Ground-state bootstrap of a Kerr oscillator with two-photon driving

A bosonic mode a has, with no cut-off on the number of quanta,
  H = a†²a² − 2(a†² + a²) + 0.1(a†³a + a†a³).
Bound its lowest eigenvalue E₀ on both sides.

Bounds, including derived ones, are rounded outwards (lower ones down, upper ones up). Widths and growth factors come from the printed numbers, and keep two significant digits.

Means are taken in a ground state, averaged over a → −a and complex conjugation, so they are real. The equation of motion is
  [a, H] = 0.3a†²a + 2a†a² + 0.1a³ − 4a†
For y(m, n) = ⟨a†ᵐaⁿ⟩, stationarity is the recursion
  0.1(m − 3n) y(m + 2, n) + 2(m − n) y(m + 1, n + 1) + 0.1(3m − n) y(m, n + 2) − 0.1n(3n − 43) y(m + 1, n − 1) + (m − n)(m + n − 1) y(m, n) + 0.1m(3m − 43) y(m − 1, n + 1) − 0.1n(n − 1)(n − 22) y(m, n − 2) + 0.1m(m − 1)(m − 22) y(m − 2, n) = 0
Some of its first cases, as ⟨[O, H]⟩ = 0, are
  O = a²: 0.2⟨a⁴⟩ + 4⟨a†a³⟩ + 0.6⟨a†²a²⟩ + 2⟨a²⟩ − 7.4⟨a†a⟩ − 4 = 0
  O = a†a³: 4⟨a†²a⁴⟩ + 0.8⟨a†³a³⟩ + 4⟨a⁴⟩ + 6⟨a†a³⟩ − 10.2⟨a†²a²⟩ − 11.4⟨a†a⟩ = 0
  O = a⁴: 0.4⟨a⁶⟩ + 8⟨a†a⁵⟩ + 1.2⟨a†²a⁴⟩ + 12⟨a⁴⟩ − 12.4⟨a†a³⟩ − 21.6⟨a²⟩ = 0
  O = a†a⁵: 0.2⟨a†a⁷⟩ + 8⟨a†²a⁶⟩ + 1.4⟨a†³a⁵⟩ + 4⟨a⁶⟩ + 20⟨a†a⁵⟩ − 14⟨a†²a⁴⟩ − 34⟨a†a³⟩ = 0
No operator lowers the ground energy, so ⟨O†[H, O]⟩ ≥ 0:
  O = a: −0.4⟨a†a³⟩ − 2⟨a†²a²⟩ + 4⟨a²⟩ ≥ 0
  O = a†: 0.4⟨a†a³⟩ + 2⟨a†²a²⟩ − 3.4⟨a²⟩ + 4⟨a†a⟩ ≥ 0
  O = a†a: −0.4⟨a†a³⟩ + 8⟨a²⟩ ≥ 0
  O = a²: −0.8⟨a†²a⁴⟩ − 4⟨a†³a³⟩ + 7.4⟨a†a³⟩ − 2⟨a†²a²⟩ + 4⟨a²⟩ ≥ 0
  O = a†²: 0.8⟨a†²a⁴⟩ + 4⟨a†³a³⟩ − 3.4⟨a†a³⟩ + 26⟨a†²a²⟩ − 15.2⟨a²⟩ + 32⟨a†a⟩ + 4 ≥ 0

For a short certificate, H equals −3.52 + Σ v†Gv, where the positive pivots of G's Gaussian elimination show that it is a sum of squares:
  v = (a², a†a, 1), G = [0.98935, 0.1, −1.8275; 0.1, 0.01065, −0.185425; −1.8275, −0.185425, 3.3902], pivots ≈ 0.99, 5.4×10⁻⁴, 0.014
    v†Gv = 0.1(a†³a + a†a³) + a†²a² − 1.8275(a†² + a²) − 0.3602a†a + 3.3902
  v = (a, a†), G = [0.2304, −0.1725; −0.1725, 0.1298], pivots ≈ 0.23, 6.5×10⁻⁴
    v†Gv = −0.1725(a†² + a²) + 0.3602a†a + 0.1298
So E₀ ≥ −3.52.

By themselves, squares O†O with O above degree 2 add nothing, since their leading terms can't cancel. They count in the rows that impose both ⟨O†O⟩ ≥ 0 and ⟨O†[H, O]⟩ ≥ 0. The table has the least and greatest ⟨H⟩ that the constraints allow, for all O up to a degree, from exactly checked semidefinite duals. The width between them is relative to 0.0422, the best upper bound's gain over the best coherent state, whose energy is about −3.3333.

constraints | free moments | lower | upper | width | seconds
squares only | 5 | −3.5036 | none | — | 0.02
both, degree 2 | 6 | −3.5036 | −1.9056 | 38 | 0.04
both, degree 3 | 8 | −3.3791 | −3.3214 | 1.4 | 0.07
both, degree 4 | 10 | −3.3755457 | −3.3422 | 0.79 | 0.08
both, degree 5 | 12 | −3.3755404615 | −3.375452 | 0.0021 | 0.2
both, degree 6 | 14 | −3.3755404615 | −3.3755404614 | 2.4×10⁻⁹ | 0.2

A trial state with 70 oscillator states gives E₀ ≤ −3.3755404614. With constraints left out at degree 5, and a looser tolerance that alone can cost up to 5×10⁻¹⁰, each bound's distance from the opposite end of the best interval, [−3.3755404615, −3.3755404614], grows by the factor in brackets:

restriction | lower | upper
O above degree 2 only annihilates | −3.4756 (×1.0×10⁹) | −2.8278 (×6200)
O above degree 2 has at most one creation operator | −3.37622 (×6.8×10⁶) | −3.3387 (×420)
⟨O†[H, O]⟩ ≥ 0 only to degree 4, stationarity kept | −3.3755404618 (×4.0) | −3.3440 (×360)
⟨O†O⟩ only to degree 4 | −3.3755404618 (×4.0) | −3.3667 (×100)

With ⟨H⟩ at most the trial state's energy, the constraints bound other means, beside uncertified values.

mean of | certified at degree 5 | an optimum with squares only
a†a | [1.55765, 1.55766] | 1.29
a†²a² | [2.74540, 2.74541] | 2.97
a†² + a² | [3.31177, 3.31178] | 3.43

The best coherent state, rounded to a = 1.3, gives E₀ ≤ −3.3326. On the Fock states |0⟩, |2⟩, |4⟩, |6⟩, |8⟩,
  H = [0, −2√2, 0, 0, 0; −2√2, 2, −3.6√3, 0, 0; 0, −3.6√3, 12, −1.6√30, 0; 0, 0, −1.6√30, 30, −2.8√14; 0, 0, 0, −2.8√14, 56],
and the vector (0.84, 1, 0.48, 0.13, 0.02) gives E₀ ≤ −3.37464. The ratio ⟨a†²a²⟩/⟨a†a⟩² is in [1.1315, 1.1316], so the quanta are bunched. The variance of i(a† − a) is in [0.8035, 0.8036], below the vacuum's 1.